Sum-rule bounds on the polarizability of iodine monochloride

Iodine monochloride, ICl, has a bond of 2.35 Å, with z pointing from I to Cl. Ĥ is the Coulomb Hamiltonian of 10 electrons (32 more are frozen) in 10 orbitals: 9σ² 4π⁴ 5π⁴ of Hartree–Fock (RHF) in def2-TZVPD (whose core potential replaces a further 28 electrons, not counted in the labels), and the 5 virtual combinations spanning their coupled response to an electric field along z. Its rounded integrals define a finite-basis problem, not the continuum one. Energies are in Eh, with totals counted from E(RHF) = −756.166 Eh. The Fock levels are 9σ −0.528, 4π −0.508, 5π −0.390, v₁ −0.0002, v₂ 0.207 and v₃ 0.332. Percentages are uncertified weights of vectors in excitations i → a of the RHF determinant (only the largest are listed).

ψ is the lowest of 5068 ¹A₁ states (in C₂v). An excited state n, at ω above it, has strength s = |⟨n|Z|ψ⟩|², where Z sums the electrons' coordinates. Bound α_zz = 2Σs/ω in atomic units, from the sums m_k = Σsωᵏ, which are expectation values in ψ, and a sharp floor under ω. Bounds are rounded outwards. Widths are taken from the printed bounds; other table entries, intermediate steps and diagnostics use unrounded values.

Z takes ψ into 5067 excited ¹A₁ states, as 51% 9σ → v₁, 36% 5π → v₂ and 6.2% 4π → v₃. The lowest (68% 5π² → v₁²) has ω ≥ Δ = 0.254. Both ψ and Δ come from an untimed diagonalization, and are then verified. The sums are m₀ = 12.8127, m₁ = 5.23951, m₂ = 2.17710 and m₃ = 0.929474. Putting every ω at Δ gives Unsöld's α_zz ≤ 2m₀/Δ = 25.625/0.254 ≈ 101. The mean is a₁ = m₁/m₀ = 0.40893, so by convexity α_zz ≥ 25.625/0.40893 ≈ 62.6. With the variance b₁² = m₂/m₀ − a₁² ≈ 0.00269, the worst case is a 2×2 matrix with elements a₁, b₁ and a* that has one level at Δ. That needs a* = 0.254 + 0.00269/(0.40893 − 0.254) ≈ 0.2714, so α_zz ≤ 25.625/(0.40893 − 0.00269/0.2714) ≈ 64.3. From m₃ the true element is a₂ ≈ 0.7267, and 25.625/(0.40893 − 0.00269/0.7267) ≈ 63.23 is a lower bound again. In general the sums through m_2k fix k Lanczos steps, and α_zz = 2m₀/(a₁ − b₁²/(a₂ − b₂²/…)). As the derivatives of 1/ω alternate in sign, this is too low when cut off after a_k (Gauss), and too high when closed by the a* that puts a pole at Δ (Radau):
k | a_k | b_k | a* | α_zz ≥ | ≤ | width/middle
1 | 0.4089 | 0.05190 | 0.2714 | 62.6 | 64.3 | 2.7%
2 | 0.7267 | 0.4589 | 0.7166 | 63.23 | 63.64 | 0.65%
3 | 1.538 | 0.6811 | 0.8186 | 63.37 | 63.49 | 0.19%
4 | 1.914 | 0.9290 | 1.042 | 63.404 | 63.443 | 0.061%
5 | 2.260 | 1.088 | 1.226 | 63.415 | 63.430 | 0.024%

The 5 steps take 86 ms. At k = 2, Gauss puts the rounded strengths 12.50 at 0.401 and 0.32 at 0.735, and Radau 0.69 at 0.254, 12.10 at 0.416 and 0.03 at 1.182. The uncertified spectrum's main lines are 2.62 at 0.345 (80% 9σ → v₁), 9.38 at 0.416 (79% 5π → v₂) and 0.432 at 0.470 (50% 4π 5π → v₁²). Radau's pole at Δ gives 8.5% of its bound, but that level is dark. The upper side has 54% of the unrounded slack. The oscillator strengths sum to 2m₁ = 10.5, against 10 active electrons, and Kirkwood's continuum formula 4m₀²/10 = 65.67 is no lower bound here: it exceeds the upper one.

For comparison, coupled Hartree–Fock with all explicit electrons and all of def2-TZVPD gives α_zz = 67.0 (uncertified). At a frequency ν < 0.254, 2/ω becomes 1/(ω − ν) + 1/(ω + ν). At k = 5, the ν² coefficient of α_zz lies in [399.9, 402.2], and α_zz(ν) in:
ν | k = 1 | k = 2 | k = 5
0.076 | [64.9, 67.0] | [65.57, 66.18] | [65.816, 65.847]
0.15 | [72.4, 77.4] | [73.4, 75.3] | [73.97, 74.14]
0.23 | [91.6, 132.8] | [93.9, 113.9] | [95.9, 100.0]